Two-sided bounds on the ionization energies of fluoroacetylene

Fluoroacetylene, HCCF, is linear, in the order H–C–C′–F along z. It has C–H = 1.07 Å, C–C′ = 1.20 Å and C′–F = 1.28 Å. Ĥ is the Coulomb Hamiltonian of 10 electrons (12 more are frozen) in 9 orbitals: 1π⁴ 7σ² 2π⁴ of Hartree–Fock (RHF) in cc-pVDZ, and the lowest 4 of the 5 virtual combinations closest to the STO-3G space. Its rounded integrals define a finite-basis problem, not the continuum one. Energies are in eV, with totals counted from E(RHF) = −175.656 Eh. The Fock levels are 1π −20.54 (88% on F), 7σ −19.50 (54% on C), 2π −11.26 (52% on C), 3π 9.23 (49% on C′), 8σ 10.69 (48% on C′) and 9σ 16.57 (40% on H). Percentages are uncertified weights of orbitals on atoms and, below, of vectors in excitations i → a of the RHF determinant (only the largest are listed).

ψ is the lowest of 1386 ¹A₁ states (in C₂v). Bound the vertical ionization energies I₁ ≤ I₂ ≤ …, counted within each symmetry, to ²B₂ states of HCCF⁺ in the same orbitals, with trial spaces of up to n + 1 holes and n particles (1h, 2h1p, …) and sharp floors under higher levels. Bounds are rounded outwards. Widths are taken from the printed bounds; other table entries, intermediate steps and diagnostics use unrounded values.

As exceptions, the intervals for I + ε and comparisons between bounds come from the printed numbers. In the tables, the Ritz value θ₁ is an upper bound, and so is rounded up.

A converged Temple bound fixes ψ's energy at −2.2669. Counted from there, Ritz values θ_j are upper bounds on I_j. Let W be the Gram matrix of their residuals, with W₁₁ = σ₁². Let β_m be level m + 1, rounded down after an untimed diagonalization and proved by a Cholesky factorization, so that I_(m+1) ≥ β_m. If θ_m < β_m, the eigenvalues of the m×m matrix θ_j δ_jk − W_jk/√((β_m − θ_j)(β_m − θ_k)) are lower bounds on I₁ to I_m (Lehmann; Temple for m = 1).

²B₂ has 2212 states, beginning with 94% 2π hole, 86% 1π hole, 96% 2π² → 3π and 96% 2π² → 3π, and β₁ = 18.92, β₂ = 19.68 and β₃ = 20.55. The bare 2π hole has θ = 11.265 + 2.267, and 21% of its variance is from 2h1p terms; its largest part is 42% 2π³ → 3π². At 4h3p, θ₁ = 11.545, θ₂ = 19.001, W₁₁ = 1.592, W₂₂ = 4.656 and |W₁₂| = 0.7494. Temple gives I₁ ≥ 11.545 − 1.592/(18.92 − 11.545) ≈ 11.32. For m = 2 the diagonal is 11.545 − 1.592/8.135 = 11.35 and 19.001 − 4.656/0.679 = 12.14, and the coupling 0.7494/√(8.135×0.679) = 0.319, so I₁ ≥ 11.23 and I₂ ≥ 12.25.
space | size | ms | θ₁ | σ₁ | I₁ ≥ (m = 1) | I₁ ≥ (m = 2) | I₁ ≥ (m = 3) | I₂ without β₁
1h | 2 | 10 | 13.54 | 8.25 | 0.88 | – | – | ≤ 22.81
2h1p | 27 | 15 | 13.04 | 7.23 | 4.15 | – | – | ≤ 20.61
3h2p | 203 | 17 | 11.60 | 2.11 | 10.98 | −11.45 | −22.62 | [11.07, 19.22]
4h3p | 728 | 58 | 11.55 | 1.26 | 11.32 | 11.23 | 11.35 | [15.99, 19.01]
5h4p | 1484 | 420 | 11.5232 | 0.214 | 11.5170 | 11.5175 | 11.5180 | [18.72, 18.93]
6h5p | 2009 | 1500 | 11.5228 | 0.0757 | 11.5219 | 11.5220 | 11.5221 | [18.886, 18.921]
At 3h2p, m = 3 is 55 times looser than Temple.

The best bounds, including those from β, compare with Koopmans' theorem (ε is the Fock level, as rounded) as follows, for the distinct tabulated levels enclosed to within 2 eV:
state | largest part | I | width/I | Koopmans' −ε | I + ε
1 ²B₂ | 94% 2π hole | [11.5221, 11.5228] | 0.0061% | 11.26 | [0.2621, 0.2628]
2 ²B₂ | 86% 1π hole | [18.92, 18.921] | 0.0053% | 20.54 | [−1.620, −1.619]